Order of two Bloch levels at Γ in a simple cubic lattice with space group P4̄3m

A particle in the infinite continuum has H = −∇² + V, with

V = −2 C₁ + 1.5 C₂
C₁ = cos x cos y cos z
C₂ = sin 2x sin y sin z + cyclic

Lengths are in units of a/2π and energies of (2πħ/a)²/2m, for a cube of side a. Reciprocal vectors G = (h, j, l) have integer entries, and |G|² = h² + j² + l².

At Bloch vector k = (0, 0, 0), sector A is even under (x, y, z) → (y, x, z), and odd under (−y, −x, z). Sector B is even under (x, −y, −z), and odd under (−y, −x, z). Bound their lowest levels, E_A and E_B, and Δ = E_B − E_A. “+ cyclic” adds the two images, under x → y → z → x, of all the terms before it in its sum.

Bounds and percentage ranges are rounded outwards (lower limits down, upper ones up), and each term in a sum's upper bound is rounded up. Percentages and bounds on Δ come from the printed numbers.

Term by term V ≥ −(2×1 + 1.5×3) = −6.5, and subdividing the cell proves V ≥ v = −3.22.

Sector A has symmetrized waves of kinetic energy 1, 2, 2, …, of which eleven are needed.

function | kinetic energy t | mean square
f₁ = sin x + sin y | 1 | 1
f₂ = sin(x + y) sin z | 3 | 1/4
f₃ = sin 2x sin z + sin 2y sin z | 5 | 1/2
f₄ = sin x sin 2z + sin y sin 2z | 5 | 1/2
f₅ = sin(2x + y) cos z + sin(x + 2y) cos z | 6 | 1/2
f₆ = sin(2x − y) cos z − sin(x − 2y) cos z | 6 | 1/2
f₇ = sin(2x + 2y) sin z | 9 | 1/4
f₈ = sin(2x + y) sin 2z + sin(x + 2y) sin 2z | 9 | 1/2
f₉ = sin(2x − y) sin 2z − sin(x − 2y) sin 2z | 9 | 1/2
f₁₀ = sin(3x + y) sin z + sin(x + 3y) sin z | 11 | 1/2
f₁₁ = sin(3x − y) sin z − sin(x − 3y) sin z | 11 | 1/2

C₁f₁ = (1/4) f₅ + (1/4) f₆
C₂f₁ = (1/2) f₂ + (1/2) f₃ + (1/2) f₄ − (1/2) f₇ − (1/4) f₈ + (1/4) f₉ − (1/4) f₁₀ + (1/4) f₁₁
Vf₁ = 0.75 f₂ + 0.75 f₃ + 0.75 f₄ − 0.5 f₅ − 0.5 f₆ − 0.75 f₇ − 0.375 f₈ + 0.375 f₉ − 0.375 f₁₀ + 0.375 f₁₁

So f₁ has energy θ = 1, and squared couplings (after normalization) w₂ = 0.75²/4 = 0.140625, w₃ = 0.75²/2 = 0.28125, w₄ = 0.75²/2 = 0.28125, w₅ = 0.5²/2 = 0.125, w₆ = 0.5²/2 = 0.125, w₇ = 0.75²/4 = 0.140625, w₈ = 0.375²/2 = 0.0703125, w₉ = 0.375²/2 = 0.0703125, w₁₀ = 0.375²/2 = 0.0703125 and w₁₁ = 0.375²/2 = 0.0703125. W = V − v is nonnegative with mean 3.22 in f₁, so Cauchy–Schwarz gives W ≥ |Wf₁⟩⟨Wf₁|/⟨f₁, Wf₁⟩ (Aronszajn). This rank-one term lifts the lowest level of −∇² + v from −2.22 to at least E, for any E between that and the next level, −1.22, at which Σ w/(t + v − E) ≤ 3.22²/(E + 2.22) − 3.22. At E = −1.23 the left side is 0.140625/1.01 + 0.5625/3.01 + 0.25/4.01 + 0.28125/7.01 + 0.140625/9.01 ≤ 0.140 + 0.187 + 0.063 + 0.041 + 0.016 = 0.447 and the right is at least 7.253, so E_A ≥ −1.23. V averages 0 in f₂, so f₁ + u f₂ has energy (1 + 0.375 u + 0.75 u²)/(1 + 0.25 u²), and u = −0.36 gives E_A ≤ 0.94.

Sector B starts at t = 1, 2, 4, …, of which five are needed.

function | t | mean square
g₁ = cos x − cos y | 1 | 1
g₂ = cos x cos z − cos y cos z | 2 | 1/2
g₃ = cos 2x cos y cos z − cos x cos 2y cos z | 6 | 1/4
g₄ = sin 2x sin y sin 2z − sin x sin 2y sin 2z | 9 | 1/4
g₅ = sin 3x sin y sin z − sin x sin 3y sin z | 11 | 1/4

C₁g₁ = −(1/2) g₂ + (1/2) g₃
C₂g₁ = (1/2) g₄ + (1/2) g₅
Vg₁ = g₂ − g₃ + 0.75 g₄ + 0.75 g₅

Here θ = 1, and w₂ = 1²/2 = 0.5, w₃ = 1²/4 = 0.25, w₄ = 0.75²/4 = 0.140625 and w₅ = 0.75²/4 = 0.140625. Now W has mean 3.22, and E = −1.29 lies between −2.22 and −1.22. The sum is 0.5/0.07 + 0.25/4.07 + 0.140625/7.07 + 0.140625/9.07 ≤ 7.143 + 0.062 + 0.020 + 0.016 = 7.241, against 3.22²/0.93 − 3.22 ≥ 7.928, so E_B ≥ −1.29. V averages 0 in g₂, so g₁ + u g₂ has energy (1 + u + u²)/(1 + 0.5 u²), and u = −0.73 gives E_B ≤ 0.64.

So far −2.23 ≤ Δ ≤ 1.87, which leaves the order open. Now let P project on a sector's n functions of least kinetic energy, listed above or not. Ritz's upper bound ignores the rest. Schur's lower bound keeps the couplings to them, but lowers V to −3.22 among them. Aronszajn's lowers W = V + 3.22 ≥ 0 to WP(PWP)⁻¹PW, and also bounds the second level, which Temple's inequality needs.

sector | n | Ritz (upper) | Schur | Aronszajn | Temple | (upper − best lower)/splitting | time
A | 1 | 1.00 | −1.23 | −1.23 | no bound | 1457% | 4 ms
A | 4 | 1.00 | −0.37 | −0.30 | no bound | 849% | 5 ms
A | 13 | 0.80 | 0.60 | 0.61 | −1.43 | 124% | 5 ms
A | 29 | 0.712 | 0.682 | 0.683 | 0.250 | 19% | 8 ms
A | 74 | 0.6915 | 0.6903 | 0.6904 | 0.6560 | 0.72% | 22 ms
A | 170 | 0.6905625 | 0.6905537 | 0.6905538 | 0.6900520 | 0.0057% | 78 ms
A | 258 | 0.6905557 | 0.6905543 | 0.6905543 | 0.6904595 | 0.00091% | 0.2 s
B | 1 | 1.00 | −1.44 | −1.29 | no bound | 1496% | 4 ms
B | 3 | 0.64 | 0.41 | 0.43 | −0.06 | 137% | 4 ms
B | 8 | 0.565 | 0.524 | 0.525 | 0.410 | 26% | 5 ms
B | 20 | 0.5396 | 0.5368 | 0.5369 | 0.5219 | 1.8% | 7 ms
B | 46 | 0.53757 | 0.53745 | 0.53745 | 0.53620 | 0.078% | 12 ms
B | 102 | 0.53746939 | 0.53746914 | 0.53746914 | 0.53746390 | 0.00016% | 34 ms

Hence −0.15308656 ≤ Δ ≤ −0.15308491, and B is lower. Among all the levels at this k (uncertified), E_A is shared by bands 5 to 7 and E_B is shared by bands 3 and 4.

First-order perturbation theory gives Δ = 0, missing the splitting. Second order gives 1 − 0.140625/2 − 0.5625/4 − 0.25/5 − 0.28125/8 − 0.140625/10 ≈ 0.6898438 for A, which is provably too low, by 0.46% to 0.47% of |Δ|. For B it gives 1 − 0.5/1 − 0.25/5 − 0.140625/8 − 0.140625/10 ≈ 0.4183594, which is provably too low, by about 78% of |Δ|.

Against E_A ≈ 0.6906, at n = 13 the Ritz value, 0.7916, is 0.1010 too high and the Schur bound, 0.6023, is 0.0883 too low. The omitted part of the state has mean kinetic energy 7.6 and mean potential −0.3 (uncertified), where the bound assumes −3.22. Giving every omitted function the least of their kinetic energies, 6, makes the Schur bound 0.4692, which multiplies its error by 2.5. Using the floor −6.5 instead makes the Schur bound −0.7115, which multiplies its error by 16.